Ising tree of seven spins with a mode that reaches three spins

With Pauli matrices X, Y, Z, and no cut-off on the quanta, whose energy is the unit,
H = h + a†a + gV(a + a†), g = 0.4,
h = X₁ + X₂ + X₃ + X₄ + X₅ + X₆ + X₇ − 0.5(Z₁Z₂ + Z₂Z₃ + Z₃Z₄ + Z₃Z₆ + Z₄Z₅ + Z₆Z₇),
V = Z₁ + Z₂ + Z₃.
Enclose the lowest energy E.

Bounds are rounded outwards (lower ones down, upper ones up). Gaps come from the printed numbers.

h has the lowest level −7.381. With |A|² = A†A, dropping |a + gV|² leaves h − 0.16V² ≥ −8.182, where
V² = 3 + 2(Z₁Z₂ + Z₁Z₃ + Z₂Z₃).
The bound ignores the commutators
C = [h, V] = −2i(Y₁ + Y₂ + Y₃),
D = [V, C] = −4(X₁ + X₂ + X₃),
C†C = 12 + 8(Y₁Y₂ + Y₁Y₃ + Y₂Y₃).

Eigenstates have ⟨[H, Va]⟩ = ⟨(C − V)a − gV²⟩ = 0. Adding cg times this and its adjoint turns the square into |a + g(1 − c)V − gcC|², and leaves h − g²[(1 + c²)V² − c(1 − c)D + c²C†C]. Its lowest level, a lower bound on E for any c, is at least −8.062 at c = 0.1, −8.028 at 0.15, −8.012 at 0.2, −8.013 at 0.25 and −8.032 at 0.3 (near the best of eleven values tried, 70 ms in all). For c = 0.2 the operator is
h − 0.1664V² + 0.0256D − 0.0064C†C = −0.576 + 0.8976(X₁ + X₂ + X₃) + X₄ + X₅ + X₆ + X₇ − 0.0512(Y₁Y₂ + Y₁Y₃ + Y₂Y₃) − 0.8328(Z₁Z₂ + Z₂Z₃) − 0.3328Z₁Z₃ − 0.5(Z₃Z₄ + Z₃Z₆ + Z₄Z₅ + Z₆Z₇).

The adiabatic bound works with the coordinate q = (a + a†)/2 instead. The zero-point energy of an oscillator of frequency κ gives a†a ≥ (1 − κ²)q² − (1 − κ)/2, and what is left can be minimized at each q. The lowest level of h + 0.8qV is concave in q, so it lies above its chords, and its slope is at most 2.4 in size. At q = 0, ±0.2, …, ±1.4 it is at least −7.382, −7.465, −7.683, −7.98, −8.325, −8.701, −9.096, −9.506. With κ = 0.25 the worst piece is −6.726 − 1.975q + 0.9375q² − 0.375, at q ≈ 1.053, so E ≥ −8.142. A finer and wider grid gives −8.139 at κ = 0.25, and a coherent state at q = 0.95 gives E ≤ −7.701.

Ritz gives −7.664 with 1 quantum, −7.774 with 2, −7.8401 with 4 and −7.8473354 with 8. From below, E ≥ x if every 128×128 pivot Fₙ = h + n − x − (n + 1)g²VFₙ₊₁⁻¹V is positive, where a completed square shows Fₙ ≥ n/2 for large n. With that and Ritz at 19 quanta, E is in [−7.8473446, −7.8473445] (0.5 s). Relative to the shift from h's level (≈ 0.466) the gaps are 72% (square), 35% (commutator) and 63% (adiabatic).

uncertified means | h | V² | D | C†C
lowest level at c = 0 | −7.26 | 5.77 | 9.73 | 5.53
at c = 0.2 | −7.19 | 6.12 | 9.22 | 5.33
Ritz state, with ⟨a†a⟩ ≈ 0.58 | −6.99 | 6.13 | 8.41 | 9.68

As g varies, with the lower bounds on the left:
g | square | commutator (c) | adiabatic (κ) | E | coherent state
0.1 | −7.425 | −7.411 (0.25) | −7.417 (0.93) | [−7.401, −7.400] | −7.381
0.2 | −7.559 | −7.506 (0.25) | −7.530 (0.75) | [−7.463, −7.462] | −7.381
0.3 | −7.801 | −7.690 (0.25) | −7.747 (0.45) | [−7.592, −7.591] | −7.400
0.4 | −8.182 | −8.012 (0.2) | −8.139 (0.25) | [−7.848, −7.847] | −7.701
0.6 | −9.500 | −9.305 (0.15) | −9.609 (0.1) | [−9.155, −9.154] | −9.129
0.8 | −11.692 | −11.558 (0.1) | −11.951 (0.05) | [−11.472, −11.471] | −11.459